Lattice gas on the trellis lattice, with a hard core, V₂, V₂′ and V₃

The infinite trellis lattice has sites (0,0), (0,1), repeated with periods (2,0) and (1,2), with metric R² = x² + 3y². Each site has an occupation n = 0 or 1, and H = Σ V nᵢnⱼ, counting each pair once, with couplings labelled by symmetry class. No two particles may form a pair of class 1.

class | R² | example | pairs per site
1 | 3 | (0,0) to (0,1) | 1/2
2 | 4 | (1,−1) to (0,0) | 1
2′ | 4 | (0,0) to (2,0) | 1
3 | 7 | (0,0) to (2,1) | 1

Bound the least energy per site E₀ at each density θ from 0 to close packing, for (V₂, V₂′, V₃) = (6, 5, 1), (5, 4, 2), (8, 3, −4) and (3, −1, −3).

With spatial averages θ = ⟨n⟩ and P = ⟨nᵢnⱼ⟩, the energy per site is E = V₂P₂ + V₂′P₂′ + V₃P₃. An inequality that holds in every state of a small cluster can be averaged over all the cluster's symmetry images. That makes it a linear constraint on these moments in any configuration, periodic or not. Below, a, b, c, … are the values on a cluster's sites, in order, and brackets give the classes of their pairs. Coexisting domains of two structures attain the chord between their points (θ, E). Kanamori's method proves a chord to be E₀ by writing E minus the chord as a sum of nonnegative terms.

For (6, 5, 1), E = 6P₂ + 5P₂′ + P₃. A search of periodic cells suggests these structures, with moments (θ, P₂, P₂′, P₃):
I: the empty lattice; (0, 0, 0, 0); E = 0
II: particles only where 2x − y ≡ 3 mod 8 (4-site cell); (1/4, 0, 0, 0); E = 0
III: particles only where 2x − y ≡ 0, 1 mod 6 (6-site cell); (1/3, 0, 0, 1/6); E = 1/6
IV: particles only where 2x − y ≡ 0, 3 mod 8 (4-site cell); (1/2, 1/4, 0, 1/2); E = 2

Chord I–II is exact, as E = 6P₂ + 5P₂′ + P₃ ≥ 0.
On the rectangle a (0,0), b (2,0), c (0,1), d (2,1) [ac, bd excluded; ab, cd in class 2′; ad, bc in 3], the integer N = a+b+c+d has ⟨N⟩ = 4θ and ⟨N²⟩ = 4θ + 4P₂′ + 4P₃, so (N−1)(N−2) ≥ 0 gives L₁ = 1 − 4θ + 2P₂′ + 2P₃ ≥ 0.
Chord II–III is exact, as E − (2θ − 1/2) = (1/2)L₁ + 6P₂ + 4P₂′ ≥ 0.
On the equilateral triangle a (1,−1), b (0,0), c (2,0) [ab, ac in 2; bc in 2′], (a+b+c−1)(a+b+c−2) ≥ 0 gives L₂ = 1 − 3θ + 2P₂ + P₂′ ≥ 0.
Chord III–IV is exact, as E − (11θ − 7/2) = (1/2)L₁ + 3L₂ + P₂′ ≥ 0.
On (0,0), (0,1) [excluded], L₃ = ⟨(1−a)(1−b)⟩ = 1 − 2θ ≥ 0.
Also 1/2 − θ = (1/2)L₃, so IV is close-packed.

So at chemical potential μ the ground state has θ = 1/4 for 0 < μ < 2 and θ = 1/3 for 2 < μ < 11. A linear program at fixed θ also bounds E₀, starting from the range that the one-site moment leaves each term alone (Fréchet's inequalities). The table gives its bound at the θ of II, III and IV as larger clusters are admitted, and the worst gap there, relative to |E| = 2 of IV.

θ | 1/4 | 1/3 | 1/2 | gap
each term alone (Fréchet) | 0 | 0 | 0 | 100%
plus L on ≤ 2 sites | 0 | 0 | 0 | 100%
plus L on ≤ 3 sites | 0 | 0 | 3/2 | 25%
plus L on ≤ 4 sites | 0 | 1/6 | 2 | 0

For (5, 4, 2), E = 5P₂ + 4P₂′ + 2P₃. The candidates are:
I: θ = 0, E = 0
II: θ = 1/4, E = 0
III: θ = 1/3, E = 1/3
V: particles only where y ≡ 1 mod 2 (2-site cell); (1/2, 0, 1/2, 0); E = 2

Chord I–II is exact, as E = 5P₂ + 4P₂′ + 2P₃ ≥ 0.
Chord II–III is exact, as E − (4θ − 1) = L₁ + 5P₂ + 2P₂′ ≥ 0.
Chord III–V is exact, as E − (10θ − 3) = L₁ + 2L₂ + P₂ ≥ 0.
So θ = 1/4 for 0 < μ < 4 and θ = 1/3 for 4 < μ < 10. At θ = 1/2 the linear program's bound, with Fréchet's inequalities always kept, drops from 2 to 5/4 without L₁ and 1 without L₂. No other single L matters there.

For (8, 3, −4), E = 8P₂ + 3P₂′ − 4P₃. The candidates are:
I: θ = 0, E = 0
VI: particles only at (0,0), (2,1), with periods (4,0), (2,4) (8-site cell); (1/4, 0, 0, 1/4); E = −1
IV: θ = 1/2, E = 0

On (0,0), (2,1) [in class 3], L₄ = ⟨b(1−a)⟩ = θ − P₃ ≥ 0.
Chord I–VI is exact, as E + 4θ = 4L₄ + 8P₂ + 3P₂′ ≥ 0.
On a (0,0), b (0,1), c (2,1), d (−1,2), e (1,2), add these lines, whose means follow the arrows:
  a − (b + d + e) → −2θ
  2ce + bd + be → 4P₂
  de → P₂′
  −2ac → −2P₃
  ad − ae → 0, in a further class 5, with R² = 13
Over 24 allowed states the least sum is −1, so L₅ = 1 − 2θ + 4P₂ + P₂′ − 2P₃ ≥ 0.
Chord VI–IV is exact, as E − (4θ − 2) = 2L₅ + P₂′ ≥ 0.
So θ = 1/4 for −4 < μ < 4.

For (3, −1, −3), E = 3P₂ − P₂′ − 3P₃. The candidates are:
I: θ = 0, E = 0
VI: θ = 1/4, E = −3/4
VII: particles only at (0,−3), (0,0), (4,0), (2,1), (−1,2), (1,3), with periods (6,0), (3,6) (18-site cell); (1/3, 0, 1/9, 2/9); E = −7/9
IV: θ = 1/2, E = −3/4

On (0,0), (2,0), (0,1) [ac excluded; ab in 2′; bc in 3], (a−b+c)(a−b+c−1) ≥ 0 gives L₆ = θ − P₂′ − P₃ ≥ 0.
Chord I–VI is exact, as E + 3θ = 3L₆ + 3P₂ + 2P₂′ ≥ 0.
Chord VI–VII is exact, as E − (−(1/3)θ − 2/3) = (2/3)L₅ + (5/3)L₆ + (1/3)P₂ ≥ 0.
On a (−1,−1), b (1,−1), c (3,−1), d (−2,0), e (0,0), f (2,0), g (4,0), k (−2,1), l (0,1), m (2,1), o (4,1), p (−1,2), r (1,2), s (3,2), t (1,3), add:
  2t + e + f − (a + c) − 2(b + l + m) − 3(p + s) − 4r → −14θ
  4(lr + mr) + 3(kp + lp + ms + os) + 2(be + bf) + ad + ae + cf + cg → 28P₂
  ab + bc + pr + rs − 2ef → 2P₂′
  −(dl + gm) − 2(ek + fo + pt + st) − 3(em + fl) → −16P₃
  2ps − (km + lo) → 0, in a further class 6, with R² = 16
Over 7,776 allowed states the least sum is −8, so L₇ = 4 − 7θ + 14P₂ + P₂′ − 8P₃ ≥ 0.
Chord VII–IV is exact, as E − ((1/6)θ − 5/6) = (1/6)L₅ + (4/3)L₆ + (1/6)L₇ ≥ 0.
So θ = 1/4 for −3 < μ < −1/3 and θ = 1/3 for −1/3 < μ < 1/6. At θ = 1/3 the linear program's bound drops from −7/9 to −11/14 without L₅ and −25/21 without L₆. No other single L matters there.

The searches whose results were kept took 2 s.